Bounds on ground-state correlations in the spinless t–V model on a chain with hexagons and four sites per cell at n = 1/2

Spinless fermions move on an infinite one-dimensional lattice with sites A, B, C and D in each cell. Each cell's bonds, with the far end's cell offset in brackets, are of five types:
  α: A–C
  β: A–D
  γ: B–D
  δ: B–B(1)
  ζ: C–D(1), D–C(1)
Coordination numbers are 2 for A, 3 for B and C, and 4 for D.

  H = Σ_bonds [−t T_ij + V q_i q_j],

with T_ij = c†_i c_j + h.c. and q_i = n_i − ½. Here t = 1 and V = 1. There are n = 1/2 fermions per site, or 2 per cell, and e is the ground-state energy per site. What can be proved about ⟨q(B0) q(B1)⟩ and ⟨T(A0,D0)⟩ and about other local means, in any ground state averaged over the translations and point symmetries of H? Sites are named by position, so B1 is site B of cell 1.

Bounds and proved ranges are rounded outwards (lower ends down, upper ends up). Percentages and ratios come from the printed numbers.

Averaging also over the particle–hole symmetry changes none of the means bounded here. The state's expectation values (moments) have the given density, and obey four more kinds of constraint. Minimizing and maximizing a mean over all symmetric moments that do so is a semidefinite program, whose dual certifies the range.

Positivity: ⟨O†O⟩ ≥ 0 for every O on one bond, and for all linear combinations of the following. Operators are taken from windows: those of radius 0 to 3, counted in bonds, around the sites A0 B0 C0 D0 B1 hold 5, 11, 19 and 27 sites. The largest supplies c_i. That of radius 2 supplies n_i; c†_i c_j; c_i c_j; q_i c_j. Here a pair i, j is a bond. Adjoints are included. Positivity is also imposed for all O on the sites A0 B0 C0 D0 B1 D1. These involve 675 moments and give e ≥ −0.9252.

Energy: a ground state lies below every trial state. Uncorrelated sites, filled at random, have energy 0. A Hartree–Fock state with about equal densities on equivalent sites gives e ≤ −0.8946. Matrix-product states of bond dimension 16, 40 and 100 give e ≤ −0.9045, −0.9098 and −0.9100. So the moments' energy is held below −0.9100.

Stationarity: ⟨[H, O]⟩ = 0 for every number-conserving O. A search among O of low degree gave 19 independent equations with no new moments, raising the bound to −0.9250.

Stability: the state is a ground state of H − μN for some chemical potential μ, so ⟨O†[H − μN, O]⟩ ≥ 0. This is imposed for linear combinations of one-site operators from the window of radius 2. Particle–hole symmetry allows μ = 0, so they may add or remove particles. For Hermitian O it is the sum rule ⟨[O, [H, O]]⟩ ≥ 0:
  O = q(B0) gives ⟨T(B0,D0)⟩ + 2⟨T(B0,B1)⟩ ≥ 0.

The table has the proved ranges as constraints are added, and then as some are weakened again.
constraints | ⟨q(B0) q(B1)⟩ | ⟨T(A0,D0)⟩ | seconds
single bonds and energy | −0.250 to 0.250 | −1.000 to 1.000 | <0.1
positivity and energy | −0.173 to −0.051 | 0.362 to 0.670 | 2
+ stationarity | −0.169 to −0.056 | 0.429 to 0.592 | 1
+ stability | −0.169 to −0.056 | 0.429 to 0.592 | 2
all four, with the mean-field ceiling −0.8946 | −0.186 to −0.035 | 0.361 to 0.621 | 2
no energy ceiling | −0.243 to −0.023 | −0.021 to 0.710 | 2
no energy ceiling and no stability | −0.250 to 0.250 | −0.918 to 0.909 | 1
For ⟨q(B0) q(B1)⟩, stationarity narrows the range by 7.4%. With no ceiling it is 1.9 times as wide, and there stability cuts 56% of the range. For ⟨T(A0,D0)⟩, stationarity narrows the range by 47%. With no ceiling it is 4.5 times as wide, and there stability cuts 60% of the range.

With all constraints, the proved ranges are these, beside uncertified values.
mean | bonds apart | proved range | best trial state | mean field
⟨T(A0,D0)⟩ | 1 | 0.429 to 0.592 | 0.526 | 0.536
⟨T(C0,D1)⟩ | 1 | 0.344 to 0.443 | 0.400 | 0.410
⟨T(B0,B1)⟩ | 1 | 0.429 to 0.580 | 0.523 | 0.534
⟨T(B0,D0)⟩ | 1 | 0.340 to 0.562 | 0.503 | 0.518
⟨T(A0,C0)⟩ | 1 | 0.601 to 0.761 | 0.728 | 0.740
⟨q(B0) q(B1)⟩ | 1 | −0.169 to −0.056 | −0.094 | −0.071
⟨q(C0) q(D1)⟩ | 1 | −0.124 to −0.041 | −0.065 | −0.042
⟨q(A0) q(C0)⟩ | 1 | −0.180 to −0.116 | −0.153 | −0.137
⟨q(A0) q(D0)⟩ | 1 | −0.136 to −0.061 | −0.095 | −0.072
⟨q(B0) q(D0)⟩ | 1 | −0.144 to −0.030 | −0.089 | −0.067
⟨q(A0) q(C1)⟩ | 2 | −0.059 to 0.100 | 0.019 | 0.000
⟨q(A0) q(D1)⟩ | 2 | −0.039 to 0.093 | 0.023 | 0.000
⟨q(B0) q(C1)⟩ | 2 | −0.052 to 0.094 | 0.018 | 0.000
⟨q(C0) q(C2)⟩ | 2 | −0.081 to 0.117 | 0.011 | 0.000
⟨q(C0) q(D0)⟩ | 2 | −0.026 to 0.073 | 0.027 | 0.000
⟨q(B0) q(D1)⟩ | 2 | −0.049 to 0.098 | 0.020 | 0.000

The ranges prove, for instance, ⟨T(A0,C0)⟩ > ⟨T(A0,D0)⟩, ⟨T(A0,C0)⟩ > ⟨T(C0,D1)⟩, ⟨T(A0,C0)⟩ > ⟨T(B0,B1)⟩ and ⟨T(A0,C0)⟩ > ⟨T(B0,D0)⟩. They exclude none of the mean-field values. The energy itself is known to 1.6% of the 0.9100 gained over the uncorrelated sites: −0.9250 ≤ e ≤ −0.9100.